Second-order bounds on the quadrupole moment Θ_zz of carbon disulfide

Carbon disulfide, CS₂, is linear, in the order S–C–S along z. It has S–C = 1.56 Å. Ĥ is the Coulomb Hamiltonian of 12 electrons (26 more are frozen) in 10 orbitals: 6σg² 5σu² 2πu⁴ 2πg⁴ of Hartree–Fock (RHF) in cc-pVDZ, and the 4 virtual combinations closest to the STO-3G space. Its rounded integrals define a finite-basis problem, not the continuum one. Energies are in Eh, with totals counted from E(RHF) = −832.926 Eh. The Fock levels are 6σg −0.678 (83% on S), 5σu −0.580 (77% on S), 2πu −0.524 (57% on S), 2πg −0.372 (100% on S), 3πu 0.152 (56% on C), 7σg 0.371 (62% on S) and 6σu 0.696 (57% on S). Percentages are uncertified weights of orbitals on sets of like atoms and, below, of vectors in excitations i → a of the RHF determinant (only the largest are listed).

ψ is the lowest of 1844 ¹Ag states (in D₂h), and A is the quadrupole moment Θ_zz, ½Σq(3z² − r²) over all charges q, about the centre of nuclear charge (in ea₀²). Operators are projected on these states. Enclose ⟨A⟩ in ψ with a width quadratic in the error of the trial states φ: configuration interaction truncated by excitation rank. A sharp floor under the second level may be used. Bounds are rounded outwards. Widths are taken from the printed bounds; other table entries, intermediate steps and diagnostics use unrounded values.

As exceptions, shares of the width and ratios quoted in the text come from the printed numbers. The bound s on the sine of φ's angle to ψ is rounded up.

The one-electron matrix of A has the rounded eigenvalues −14.8, −13.86, −7.69 (×2), −7.41 (×2), −2.63, −2.32, 0.59 (×2), and the nuclei and frozen electrons add 88.93. Filling the unrounded ones from either end with 6 pairs gives A₋ = −28.9 ≤ A ≤ A₊ = 51.8. The second ¹Ag level (85% 2πu → 3πu), rounded down, is β = 0.245. A verified Cholesky factorization of Ĥ − β plus a rank-one term proves that only ψ lies below it (this step needs the whole matrix, and is not timed below). Let E and a be the means in φ, r = (Ĥ − E)φ, σ = ‖r‖ and f = (A − a)φ. By Temple and Eckart, the sine of φ's angle to ψ is at most s = σ/√(σ² + (β − E)²).

For x ⊥ φ, subtracting [Ĥ, |x⟩⟨φ| − |φ⟩⟨x|] from A leaves ⟨A⟩ unchanged since ψ is an eigenstate (the hypervirial theorem). In φ, the mean becomes a′ = a − 2⟨r, x⟩ and the spread ρ = ‖f − Kx‖, where K is Ĥ − E projected off φ. Splitting ψ along and across φ then puts ⟨A⟩ between a′ ∓ 2sρ + s²(A∓ − a′ ∓ 2σ‖x‖), and solving Kx ≈ f removes the term linear in s.

CISDTQ5 has E = −0.1034 and σ = 0.01516, so s = 0.01516/√(0.01516² + 0.3484²) ≈ 0.0435. It has a = 2.876, ‖f‖ = 10.70 and ⟨r, f⟩ = −0.000457. On f, K has mean 0.93200 and root mean square 0.94793, so the best multiple is x = (0.93200/0.94793²) f = 1.04 f, with ρ = 10.70×√(1 − (0.93200/0.94793)²) ≈ 1.95. With x minimizing ρ among m vectors f, Kf, …:
m | ms | ρ | ‖x‖ | a′ | 2sρ | lower | upper
0 | – | 10.7 | 0 | 2.876 | 0.930 | 1.8 | 3.9
1 | 14 | 1.95 | 11.1 | 2.877 | 0.170 | 2.64 | 3.14
2 | 31 | 1.26 | 11.6 | 2.880 | 0.110 | 2.70 | 3.09
4 | 54 | 0.453 | 12.1 | 2.878 | 0.0394 | 2.77 | 3.02
8 | 82 | 0.0653 | 12.2 | 2.879 | 0.00568 | 2.81 | 2.98
16 | 130 | 0.000474 | 12.2 | 2.879 | 4.12×10⁻⁵ | 2.81 | 2.98

At m = 8 the bounds are 2.879 − 0.00568 − 0.00189×(31.78 + 0.37) and 2.879 + 0.00568 + 0.00189×(48.92 + 0.37). The two terms in ρ are then 6.7% of the width, against 89% at m = 0. The last x is 37% 6σg → 7σg, 36% 2πu → 3πu and 13% 5σu → 6σu, and its largest contributions to a′ − a are 0.00094 (6σg 5σu 2πu⁴ → 3πu⁴ 7σg 6σu), 0.00084 (6σg 5σu² 2πu³ → 3πu³ 7σg 6σu²) and 0.00067 (6σg² 5σu 2πu³ → 3πu³ 7σg² 6σu).

Diagonalization gives 2.879, from which these errors are counted. Each row uses the first m within 15% of its best width (before clipping to A's range), and the last column divides its width by 0.874, the distance from RHF's 2.005 to the uncertified true 2.879 (A₋ or A₊ marks a bound no better than that):
φ | dimension | σ | s | error of a | of the last a′ | width at m = 0 | m used | lower | upper | relative width
RHF | 1 | 0.382 | 0.842 | −0.87 | 0.54 | 81 | 2 | A₋ | 51 | 91
CISD | 55 | 0.157 | 0.423 | 0.22 | −0.014 | 35 | 4 | −5 | 14 | 22
CISDT | 243 | 0.107 | 0.296 | −0.11 | 0.0019 | 21 | 4 | −0.6 | 7.9 | 9.7
CISDTQ | 745 | 0.0418 | 0.120 | 0.012 | −0.0014 | 6.4 | 8 | 2.3 | 3.7 | 1.6
CISDTQ5 | 1317 | 0.0152 | 0.0435 | −0.0028 | −5.0×10⁻⁵ | 2.1 | 8 | 2.81 | 2.98 | 0.19
CISDTQ56 | 1715 | 0.00446 | 0.0129 | 0.00023 | −9.7×10⁻⁶ | 0.58 | 16 | 2.873 | 2.887 | 0.016

From CISD to CISDTQ56, s falls 33-fold, the plain width 60-fold and the corrected one 1400-fold. The RHF value, 2.0052, is first excluded by CISDTQ, and CISDTQ56 proves that correlation in this space raises ⟨A⟩ by 0.867 to 0.882 ea₀². ⟨A⟩ is positive, as CISDTQ is the first to prove. Of the uncertified shift, 0.874, changes of occupation (chiefly 5σu −0.022, 2πu −0.066, 2πg −0.069, 3πu +0.136 and 7σg +0.022) supply 0.372. The other 0.502 is off-diagonal, A_pq times the density matrix, with its largest terms from 2πu–3πu (4×4.11×0.0339 ≈ 0.56), 5σu–6σu (2×4.95×(−0.0196) ≈ −0.19) and 6σg–7σg (2×5.44×0.0127 ≈ 0.14).

Changing S–C from 1.56 Å, with new orbitals, CISDTQ56 gives:
S–C | RHF | range | s | m | ρ | a′ | lower | upper
1.40 Å | 0.75 | [−26.5, 43.7] | 0.0055 | 16 | 0.00028 | 1.2787 | 1.2778 | 1.2800
1.80 Å | 3.38 | [−34.8, 63.1] | 0.040 | 8 | 0.14 | 4.88 | 4.81 | 4.99
2.10 Å | 3.55 | [−47, 79] | 0.088 | 8 | 0.26 | 5.9 | 5.4 | 6.6
2.50 Å | 1.23 | [−69, 102] | 0.14 | 8 | 0.72 | 4.6 | 3.1 | 6.5

So ⟨A⟩ rises at each step up to 2.10 Å.